Ground-state positivity for the XYZ model on an open chain of three sites

Each site has a spin ½ with Pauli matrices X, Y, Z, and a string is a product of these. Without a trial state, bound ⟨O⟩ from below in every ground state, for
  (a) H = −3X₁X₂ − 3X₂X₃ − 2Y₁Y₂ − 2Y₂Y₃ + Z₁Z₂ + Z₂Z₃
    O = X₂X₃
  (b) H = −4X₁X₂ − 2X₂X₃ − Y₁Y₂ − 2Y₂Y₃ + 2Z₁Z₂ + Z₂Z₃
    O = X₁X₂
  (c) H = X₁X₂ + X₂X₃ + 3Y₁Y₂ + 3Y₂Y₃ + 2Z₁Z₂ + 2Z₂Z₃
    O = −Z₁Z₂

Lower bounds are rounded down. Percentages come from the rounded numbers as printed.

(a) No operator A can lower a ground state's energy E₀, so ⟨A†[H, A]⟩ = ⟨A†(H − E₀)A⟩ ≥ 0. Write Re for the Hermitian part. A commutator with H has mean 0 in any eigenstate. Take
  A₁ = 7Y₃ − iZ₁X₂ + 6iX₂Z₃
    [H, A₁] = 6Y₁ − 42iX₂Z₃ − 36Y₃ − 24Y₁Z₂Z₃ − 10Y₂ + 4Z₁Z₂Y₃ − 14iZ₂X₃ − 10Z₁Y₂Z₃
    Re(A₁†[H, A₁]) = −504 + 6X₁X₂ + 42Y₁Y₃ + 510X₂X₃ + 42Z₁Z₃ + 144Y₁Y₂ − 150Y₂Y₃ − 22Z₁Z₂ − 148Z₂Z₃
  A₂ = Z₁Y₂X₃ − iY₁Y₂ − iX₁X₂ − 2Z₁X₂Y₃ − 2iZ₁Z₃
    [H, A₂] = −6Y₁Z₂X₃ − 14iZ₁Z₂ − 12iY₁Y₃ + 10Y₁X₂Z₃ − 4iX₁X₃ + 16iZ₁Z₃ + 12Z₁X₂Y₃ + 4X₁Z₂Y₃ − 6X₁Y₂Z₃ − 8Z₁Y₂X₃ − 2iX₂X₃ − 4iY₂Y₃
    Re(A₂†[H, A₂]) = −64 + 24X₁X₂ + 80X₂X₃ − 6Y₁Y₂ + 76Y₂Y₃ + 72Z₂Z₃ + 2Y₁Y₃ − 10Z₁Z₂ − 34X₁X₃ − 8Z₁Z₃
  i[H, Y₁Z₂X₃]/2 = −3Y₁Y₂ + 2X₂X₃ + X₁X₃ − Y₁Y₃, whose mean is 0
  i[H, Z₁Y₂X₃]/2 = 3Z₁Z₂ + 2X₁X₃ − 2Z₁Z₃ + X₂X₃, whose mean is 0
Let W = Re(A₁†[H, A₁]) + 2Re(A₂†[H, A₂]) + 44(i[H, Y₁Z₂X₃]/2) + 13(i[H, Z₁Y₂X₃]/2), and compare it with O term by term:
operator | coefficient in W | in 771·O
X₂X₃ | 510 + 2·80 + 44·2 + 13 = 771 | 771
X₁X₂ | 6 + 2·24 = 54 | 0
Y₁Y₃ | 42 + 2·2 + 44·(−1) = 2 | 0
Z₁Z₃ | 42 + 2·(−8) + 13·(−2) = 0 | 0
Y₁Y₂ | 144 + 2·(−6) + 44·(−3) = 0 | 0
Y₂Y₃ | −150 + 2·76 = 2 | 0
Z₁Z₂ | −22 + 2·(−10) + 13·3 = −3 | 0
Z₂Z₃ | −148 + 2·72 = −4 | 0
X₁X₃ | 2·(−34) + 44 + 13·2 = 2 | 0
1 | −504 + 2·(−64) = −632 | 0
So 771·O = W + 632 − 54X₁X₂ − 2Y₁Y₃ − 2Y₂Y₃ + 3Z₁Z₂ + 4Z₂Z₃ − 2X₁X₃. As ⟨W⟩ ≥ 0 and no string's mean exceeds 1 in size, ⟨O⟩ ≥ (632 − 54 − 2 − 2 − 3 − 4 − 2)/771 = 565/771 ≥ 0.7328.

Numerically (uncertified) the least mean is 0.780, of which the bound proves 94%.

(b) Take
  A₁ = 5Y₂ + iX₁Z₂ + 2iZ₂X₃ − 8Y₁ − 4iZ₁X₂ + 3iX₂Z₃
    [H, A₁] = −6Y₂ − 20X₁Y₂X₃ + 44iZ₁X₂ + 28Y₁ − 20iZ₂X₃ + 4Y₁X₂X₃ − 16Y₃ − 6Y₁Z₂Z₃ + 4X₁X₂Y₃ − 10iX₂Z₃ + 16Z₁Z₂Y₃ − 4Z₁Y₂Z₃ − 8iX₁Z₂
    Re(A₁†[H, A₁]) = −508 + 148X₂X₃ − 132X₁X₃ − 92Y₂Y₃ + 290Y₁Y₂ + 324Z₁Z₂ + 550X₁X₂ − 36Z₂Z₃ + 120Y₁Y₃ + 178Z₁Z₃
  A₂ = 5Z₂Z₃ − 6iX₁Y₂Z₃ − 2Y₂Y₃ − 3iY₁X₂Z₃ + 4X₂X₃ + 2Z₁Z₃
    [H, A₂] = 36iX₁Y₂Z₃ − 42Z₂Z₃ + 16iX₁Z₂Y₃ − 12Z₁Z₃ − 24X₁X₃ + 6iY₁X₂Z₃ + 12Y₁Y₃ + 16iZ₁X₂Y₃ + 8iY₁Z₂X₃ + 8iZ₁Y₂X₃ − 12X₁X₂ + 6Y₁Y₂
    Re(A₂†[H, A₂]) = −468 + 416X₁X₂ + 32X₁X₃ − 352Z₁Z₂ − 292Y₁Y₂ − 112X₂X₃ − 90Z₂Z₃ − 28Y₁Y₃ + 272Y₂Y₃ − 152Z₁Z₃
  i[H, X₁Z₂Y₃]/2 = −4Y₂Y₃ + 2X₁X₂ − 2Y₁Y₃ + X₁X₃, whose mean is 0
  i[H, X₁Y₂Z₃]/2 = 4Z₂Z₃ − Z₁Z₃ + 2X₁X₃ + X₁X₂, whose mean is 0
Let W = Re(A₁†[H, A₁]) + Re(A₂†[H, A₂]) + 45(i[H, X₁Z₂Y₃]/2) + 28(i[H, X₁Y₂Z₃]/2):
operator | in W | in 1084·O
X₁X₂ | 550 + 416 + 45·2 + 28 = 1084 | 1084
X₂X₃ | 148 − 112 = 36 | 0
X₁X₃ | −132 + 32 + 45 + 28·2 = 1 | 0
Y₂Y₃ | −92 + 272 + 45·(−4) = 0 | 0
Y₁Y₂ | 290 − 292 = −2 | 0
Z₁Z₂ | 324 − 352 = −28 | 0
Z₂Z₃ | −36 − 90 + 28·4 = −14 | 0
Y₁Y₃ | 120 − 28 + 45·(−2) = 2 | 0
Z₁Z₃ | 178 − 152 + 28·(−1) = −2 | 0
1 | −508 − 468 = −976 | 0
So 1084·O = W + 976 − 36X₂X₃ − X₁X₃ + 2Y₁Y₂ + 28Z₁Z₂ + 14Z₂Z₃ − 2Y₁Y₃ + 2Z₁Z₃. Thus ⟨O⟩ ≥ (976 − 36 − 1 − 2 − 28 − 14 − 2 − 2)/1084 = 891/1084 ≥ 0.8219.

Numerically the least mean is 0.872, of which the bound proves 94%.

(c) Take
  A₁ = 8Y₁ + 6iX₁Z₂ + 2Y₁X₂X₃ − Y₁Z₂Z₃
    [H, A₁] = 16iZ₁X₂ + 12Y₂ + 4iZ₁X₃ + 12X₁Y₂X₃ − 24Y₁ − 12iZ₂X₃ − 6iX₂Z₃ − 36X₁X₂Y₃ − 32iX₁Z₂ + 4iX₁Z₃
    Re(A₁†[H, A₁]) = −384 − 208X₁X₂ + 162Y₁Y₂ − 136X₁X₃ − 120X₂X₃ − 216Y₂Y₃ + 48Z₂Z₃ − 380Z₁Z₂ − 8Z₁Z₃ − 24Y₁Y₃
  A₂ = 4Y₂ + 2iX₁Z₂ − iZ₂X₃ + 6Y₁ + 2Y₃ + iX₂Z₃
    [H, A₂] = −16iX₁Z₂ − 2Y₂ + 2X₁Y₂X₃ − 4iZ₁X₂ − 12X₁X₂Y₃ + 6Y₁X₂X₃ − 12iX₂Z₃ + 6Y₃ − 8Y₁ + 6Y₁Z₂Z₃ − 4Z₁Y₂Z₃
    Re(A₂†[H, A₂]) = −88 + 70X₁X₂ + 36X₁X₃ − 132Z₁Z₂ + 48X₂X₃ − 20Z₂Z₃ + 8Y₂Y₃ − 64Y₁Y₂ + 32Y₁Y₃ − 8Z₁Z₃
  i[H, Z₁Y₂X₃]/2 = −Z₁Z₂ − 3X₁X₃ + 3Z₁Z₃ + 2X₂X₃, whose mean is 0
  i[H, Z₁X₂Y₃]/2 = Y₁Y₃ − Z₁Z₃ + 3Z₁Z₂ − 2Y₂Y₃, whose mean is 0
Let W = Re(A₁†[H, A₁]) + 3Re(A₂†[H, A₂]) − 12(i[H, Z₁Y₂X₃]/2) − 68(i[H, Z₁X₂Y₃]/2):
operator | in W | in 968·O
Z₁Z₂ | −380 + 3·(−132) − 12·(−1) − 68·3 = −968 | −968
X₁X₂ | −208 + 3·70 = 2 | 0
Y₁Y₂ | 162 + 3·(−64) = −30 | 0
X₁X₃ | −136 + 3·36 − 12·(−3) = 8 | 0
X₂X₃ | −120 + 3·48 − 12·2 = 0 | 0
Y₂Y₃ | −216 + 3·8 − 68·(−2) = −56 | 0
Z₂Z₃ | 48 + 3·(−20) = −12 | 0
Z₁Z₃ | −8 + 3·(−8) − 12·3 − 68·(−1) = 0 | 0
Y₁Y₃ | −24 + 3·32 − 68 = 4 | 0
1 | −384 + 3·(−88) = −648 | 0
So 968·O = W + 648 − 2X₁X₂ + 30Y₁Y₂ − 8X₁X₃ + 56Y₂Y₃ + 12Z₂Z₃ − 4Y₁Y₃. Thus ⟨O⟩ ≥ (648 − 2 − 30 − 8 − 56 − 12 − 4)/968 = 67/121 ≥ 0.5537.

Numerically the least mean is 0.611, of which the bound proves 91%.